Ground state of a quantum graph with two independent loops and seven Dirichlet ends

The wires are AB, AC, AD, BE, CH, DG, EF, FG, FH, BO, CO, DO, EO, FO, GO, HO of length 1. On each, the Hamiltonian is −d²/dx². At an end marked O, ψ = 0. At the vertices A to H, ψ is continuous and its outgoing slopes add up to zero. Bound the lowest level λ₁.

Bounds are rounded outwards (lower ones down, upper ones up), and the tabulated energies are rounded up. Gaps come from the printed bounds.

The total length is 16, and every point has two routes to O that share no wire, so rearrangement onto an interval gives λ₁ ≥ π²/256 ≥ 0.0385.

The torsion function w solves −w″ = 1. Its vertex values, named after the vertices, obey Σ(own − neighbour's)/ℓ = Σℓ/2, summed over a vertex's wires, of lengths ℓ:

6A − 2B − 2C − 2D = 3
−2A + 6B − 2E = 3
−2A + 6C − 2H = 3
−2A + 6D − 2G = 3
−2B + 6E − 2F = 3
−E + 4F − G − H = 2
−2D − 2F + 6G = 3
−2C − 2F + 6H = 3

So (A, B, C, D, E, F, G, H) = (33, 26, 26, 26, 24, 25, 24, 24)/14.

wire | ℓ | w, with x from the first end | maximum | ∫w | ∫w²
AB | 1 | 33/14 − x²/2 | 33/14 at A | 46/21 | 4.8204
AC | 1 | 33/14 − x²/2 | 33/14 at A | 46/21 | 4.8204
AD | 1 | 33/14 − x²/2 | 33/14 at A | 46/21 | 4.8204
BE | 1 | 13/7 + 5x/14 − x²/2 | 1.921 at x = 5/14 | 1.8690 | 3.4964
CH | 1 | 13/7 + 5x/14 − x²/2 | 1.921 at x = 5/14 | 1.8690 | 3.4964
DG | 1 | 13/7 + 5x/14 − x²/2 | 1.921 at x = 5/14 | 1.8690 | 3.4964
EF | 1 | 12/7 + 4x/7 − x²/2 | 92/49 at x = 4/7 | 11/6 | 3.3629
FG | 1 | 25/14 + 3x/7 − x²/2 | 92/49 at x = 3/7 | 11/6 | 3.3629
FH | 1 | 25/14 + 3x/7 − x²/2 | 92/49 at x = 3/7 | 11/6 | 3.3629
BO | 1 | 13/7 − 19x/14 − x²/2 | 13/7 at B | 1.0119 | 1.3128
CO | 1 | 13/7 − 19x/14 − x²/2 | 13/7 at C | 1.0119 | 1.3128
DO | 1 | 13/7 − 19x/14 − x²/2 | 13/7 at D | 1.0119 | 1.3128
EO | 1 | 12/7 − 17x/14 − x²/2 | 12/7 at E | 0.9405 | 1.1308
FO | 1 | 25/14 − 9x/7 − x²/2 | 25/14 at F | 41/42 | 1.2201
GO | 1 | 12/7 − 17x/14 − x²/2 | 12/7 at G | 0.9405 | 1.1308
HO | 1 | 12/7 − 17x/14 − x²/2 | 12/7 at H | 0.9405 | 1.1308

For a positive function, the least value of −w″/w is a lower bound (Barta), so λ₁ ≥ 1/max w ≥ 0.4242. As a trial state, w gives λ₁ ≤ ∫w/∫w² ≈ 24.512/43.590, at most 0.5624.

Grounding one more vertex (ψ = 0 there) gives a lowest level of at most λ₂. The new torsion function peaks at 1.5314 for A, 13/8 for B, 13/8 for C, 13/8 for D, 2.000 for E, 2 for F, 2.000 for G and 2.000 for H. With A grounded it has B = 43/46, C = 43/46, D = 43/46, E = 30/23, F = 34/23, G = 30/23, H = 30/23 and peaks on EF, on FG and on FH, so Barta gives λ₂ ≥ 0.652.

The energy of w is 24.512/43.590 ≈ 0.56233, and its variance is 16/43.590 − 0.56233² ≈ 0.05084. Temple's bound is 0.56233 − 0.05084/(0.652 − 0.56233), which leaves nothing. Each further step solves −v″ = w and replaces w by v. The table gives its energy and variance, and Temple's bound both with λ₂ ≥ 0.652 and with λ₂ ≥ 1.36, which an exact count of levels proves.

step | upper | variance | lower, with 0.652 | with 1.36 | smaller gap/upper | time so far
1 | 0.56233 | 0.05084 | no bound | 0.4985 | 11% | <1 ms
2 | 0.555873 | 0.000582 | 0.54981 | 0.55514 | 0.13% | 2 ms
3 | 0.555388 | 7.52×10⁻⁵ | 0.554609 | 0.555294 | 0.017% | 4 ms
4 | 0.555312 | 1.23×10⁻⁵ | 0.555184 | 0.555296 | 0.0029% | 5 ms